The magnetization curve of a spin-(3/2, ½, ½, ½) Heisenberg strip with four sites and three squares per cell

Each cell n ∈ ℤ has spins aₙ, bₙ, cₙ and dₙ of lengths 3/2, ½, ½ and ½ (ħ = 1), and

H = H₀ − h Sᶻ_total, with H₀ = Σₙ [0.5 (aₙ·bₙ + aₙ·dₙ + bₙ·aₙ₊₁ + dₙ·aₙ₊₁) + bₙ·cₙ + cₙ·dₙ].

Bound M, the ground state's Sᶻ per cell, for h ≥ 0.

Bounds on energies, M and h are rounded outwards (lower ones down, upper ones up). Widths come from the printed bounds.

Let e(h) be the ground-state energy per cell. At h = 1.25, the translates of

K = 0.2 a₁·b₁ + 0.3 a₂·b₂ + 0.5 a₁·d₁ + 0.5 b₁·a₂ + 0.5 d₁·a₂ + b₁·c₁ + c₁·d₁ − 0.4 aᶻ₁ − 0.85 aᶻ₂ − 0.9 bᶻ₁ − 0.35 bᶻ₂ − 1.25 cᶻ₁ − 1.25 dᶻ₁

add up to H. The lowest sectors of K begin at −3.540 for total Sᶻ = 1 (46 states), −3.986 for 2 (32), −3.873 for 3 (17) and −3.142 for 4 (6). So e(1.25) ≥ −3.986.

Below, L ≤ e comes in the same way from clusters of up to ten spins, with optimized weights. These are separate certificates, which are not printed, and L(1.25) = −3.843 improves on the bound from K. A matrix-product state with ⟨H₀⟩ ≤ ε and magnetization m (both rounded safely) gives e ≤ U = ε − hm, rounded up. Reversing all spins shows that M ≥ 0 for h > 0. A ground state at h is a trial state at h′, so (h′ − h)M ≤ U(h) − L(h′), and the best h′ on each side gives the last column. A cluster certificate proves M = 3 for h > 3.001.

h | ε | m | U | L | proved M
0 | −2.5732 | 1 | −2.5732 | −2.594 | within ±1.02
0.25 | −2.5732 | 1 | −2.8232 | −2.8318 | 0.91 to 1.02
0.5 | −2.5732 | 1 | −3.0732 | −3.0809 | 0.965 to 1.026
0.75 | −2.5732 | 1 | −3.3232 | −3.3321 | 0.982 to 1.040
1 | −2.5732 | 1 | −3.5732 | −3.586 | 0.988 to 1.078
1.25 | −2.5732 | 1 | −3.8232 | −3.843 | 0.99 to 1.16
1.5 | −2.4181 | 1.1047 | −4.0751 | −4.112 | 0.99 to 1.42
1.75 | −1.9311 | 1.4062 | −4.3919 | −4.43 | 1.11 to 1.73
2 | −1.4179 | 1.6796 | −4.7771 | −4.822 | 1.38 to 1.97
2.25 | −0.736 | 2 | −5.236 | −5.268 | 1.65 to 2.19
2.5 | −0.2977 | 2.1798 | −5.7472 | −5.782 | 1.91 to 2.44
2.75 | 0.5152 | 2.4895 | −6.3309 | −6.356 | 2.19 to 2.68
3 | 2 | 2.99999 | −6.99997 | −7.00001 | 2.57 to 3
3.25 | 2 | 3 | −7.75 | −7.75 | 3

The trial energy −2.5732 − h exceeds L(0) by at most 0.0208 and L(1.25) by at most 0.0198, so 1 − 0.0208/h ≤ M ≤ 1 + 0.0198/(1.25 − h) in between. For 0.3125 ≤ h ≤ 0.9375, this keeps M within 0.93 to 1.07, where 1 is 1/3 of saturation. The trial state at h = 0 has, averaged over n, ⟨aᶻₙ⟩ = 1.318, ⟨bᶻₙ⟩ = −0.348, ⟨cᶻₙ⟩ = 0.379, ⟨dᶻₙ⟩ = −0.348, ⟨aₙ·bₙ⟩ = −0.872, ⟨aₙ·dₙ⟩ = −0.872, ⟨bₙ·aₙ₊₁⟩ = −0.872, ⟨dₙ·aₙ₊₁⟩ = −0.872, ⟨bₙ·cₙ⟩ = −0.414 and ⟨cₙ·dₙ⟩ = −0.414.

At h = 0.75, the rows 0.25 and 1.25 give (−2.8318 + 3.3232)/0.5 ≤ M ≤ (−3.3232 + 3.843)/0.5. That interval depends on the cluster (a run of sites in the order a₁, b₁, c₁, d₁, a₂, …) as follows. The row a₁…b₂ beats the −3.986 of K on the same cluster, because K has simple weights in place of the optimal ones.

best of up to three clusters of each length, by the sum of both L | L(0.25) | L(1.25) | M(0.75) | width, as a part of saturation | time
a₁…a₂ | −2.895 | −4.041 | 0.85 to 1.44 | 20% | 0.07 s
a₁…b₂ | −2.881 | −3.97 | 0.88 to 1.30 | 14% | 0.1 s
a₁…c₂ | −2.881 | −3.97 | 0.88 to 1.30 | 14% | 0.3 s
a₁…d₂ | −2.862 | −3.86 | 0.92 to 1.08 | 5.3% | 0.7 s
b₁…b₃ | −2.855 | −3.851 | 0.93 to 1.06 | 4.3% | 2 s
first table (up to 10 spins) | −2.8318 | −3.843 | 0.982 to 1.040 | 1.9% | 2 s

The rounded table can't prove an exactly flat plateau, but it limits how wide one can be. A state of magnetization M has ⟨H₀⟩ ≥ L + hM for every row of the first table. To be a ground state it must lie at or below every trial energy, which is possible only between the fields listed here for chosen values of M.

M | ⟨H₀⟩ ≥ | lowest h | highest h
0 | −2.594 | 0 | (−2.5732 + 2.594)/1 ≤ 0.03
1 | −2.5809 | 0 | (−2.4181 + 2.5809)/(1.1047 − 1) ≤ 1.56
2 | −0.768 | (−0.768 + 1.4179)/(2 − 1.6796) ≥ 2.02 | (−0.2977 + 0.768)/(2.1798 − 2) ≤ 2.62